Bosons with frustrated hopping on the face-centred cubic lattice at filling 1/3

Each site of the infinite face-centred cubic lattice holds any number of bosons, n = b†b. A site has 12 neighbours.
H = Σ_⟨ij⟩ K_ij + Σ u_i, with K_ij = b_i†b_j + h.c. and u = 5n(n − 1).
Bound e, the lowest energy per site at mean density ⟨n⟩ = 1/3.

Bounds and percentage ranges are rounded outwards (lower ends down, upper ends up). Gaps and other percentages come from the printed numbers.

Anderson's bound writes H as a sum of overlapping cluster Hamiltonians h, each at least its lowest level. A chemical potential handles the density: replacing u by v = u + 12n shifts e by 4. Each h conserves N = Σ n, so small N can be diagonalized (levels at or near the minimum are rounded down, to certified floors). For the tail of large N, h is bounded by a sum of one-site floors, since ±K_ij ≤ n_i + n_j.
A bond has h = K₁₂ + (1/12)(v₁ + v₂). On |0, 2⟩, |1, 1⟩, |2, 0⟩ it is [17/6, √2, 0; √2, 2, √2; 0, √2, 17/6]. For N = 0…2 the lowest levels are 0, −0.0001, 0.374. For whole n the floor is (5/12)n² − (5/12)n ≥ 0 on each end, so h ≥ 0 for all N. So e ≥ −4 + 6 × (−0.0001) ≥ −4.001.

Trial states bound e from above. The best Gutzwiller product of one-site states that was found has probabilities P(0), P(1), … ≈ 0.679, 0.309, 0.012, <0.001, … with |⟨b⟩| = 0.55; its phases are optimized over a 2-site cell. From its unrounded amplitudes, on-site energy 0.1212 and hopping −1.191 give e ≤ −1.069. Products of clusters of 2 sites, holding 1/12 of the bonds, give −1.076. Those of 3 and 1 sites, holding 1/8 of the bonds, give −1.077. Those of 4 sites, holding 1/4 of the bonds, give −1.083.

In the table, a cluster's bonds first have equal weights within a class, each with its share of its ends. Then each u, n and bond gets its own weight. The chemical potential is optimized for every entry. Sectors up to the listed N are certified one by one. A 4-clique is four mutually bonded sites, and also counts as two triangles on one bond. Gaps from the reweighted bounds to −1.083 are relative to T = 1.19, the size of the hopping energy in the cluster product.
clusters | sites | N ≤ | states in the largest sector | e ≥ (equal) | e ≥ (reweighted) | gap | seconds
bonds | 2 | 24 | 25 | −4.001 | −4.001 | 245% | 0.1
pairs of adjacent bonds | 3 | 4 | 15 | −4.001 | −4.001 | 245% | 0.04
triangles | 3 | 6 | 28 | −2.001 | −2.001 | 77% | 0.06
4-cliques | 4 | 10 | 286 | −1.334 | −1.334 | 21% | 0.3
two triangles on one bond | 4, 4, 4 | 10 | 286 | −2.256 | −1.334 | 21% | 1

At the optimum the 4-site cluster has N = 0, 1 and 2 with weights 0.12, 0.42 and 0.46, and P(n) ≈ 0.667, 0.333, <0.001, …, against 0.677, 0.312, 0.011, <0.001, … in the cluster product. Thus −1.334 ≤ e ≤ −1.083, and the Gutzwiller bound is too high by 1.1% to 23% of T.

With the hopping scaled by s, using reweighted 4-cliques:
s | e ≥ | Gutzwiller e ≤ | its largest |⟨b⟩|
1/4 | −0.334 | −0.236 | 0.50
1/2 | −0.667 | −0.497 | 0.52
3/4 | −1.001 | −0.777 | 0.54
5/4 | −1.667 | −1.371 | 0.55
3/2 | −2.001 | −1.679 | 0.56
2 | −2.667 | −2.308 | 0.56
As e is concave in s, the true hopping energy at s = 1 is at least (−2.667 + 1.083)/1 = −1.584 and at most (−1.083 + 0.334)/0.75 < −0.998.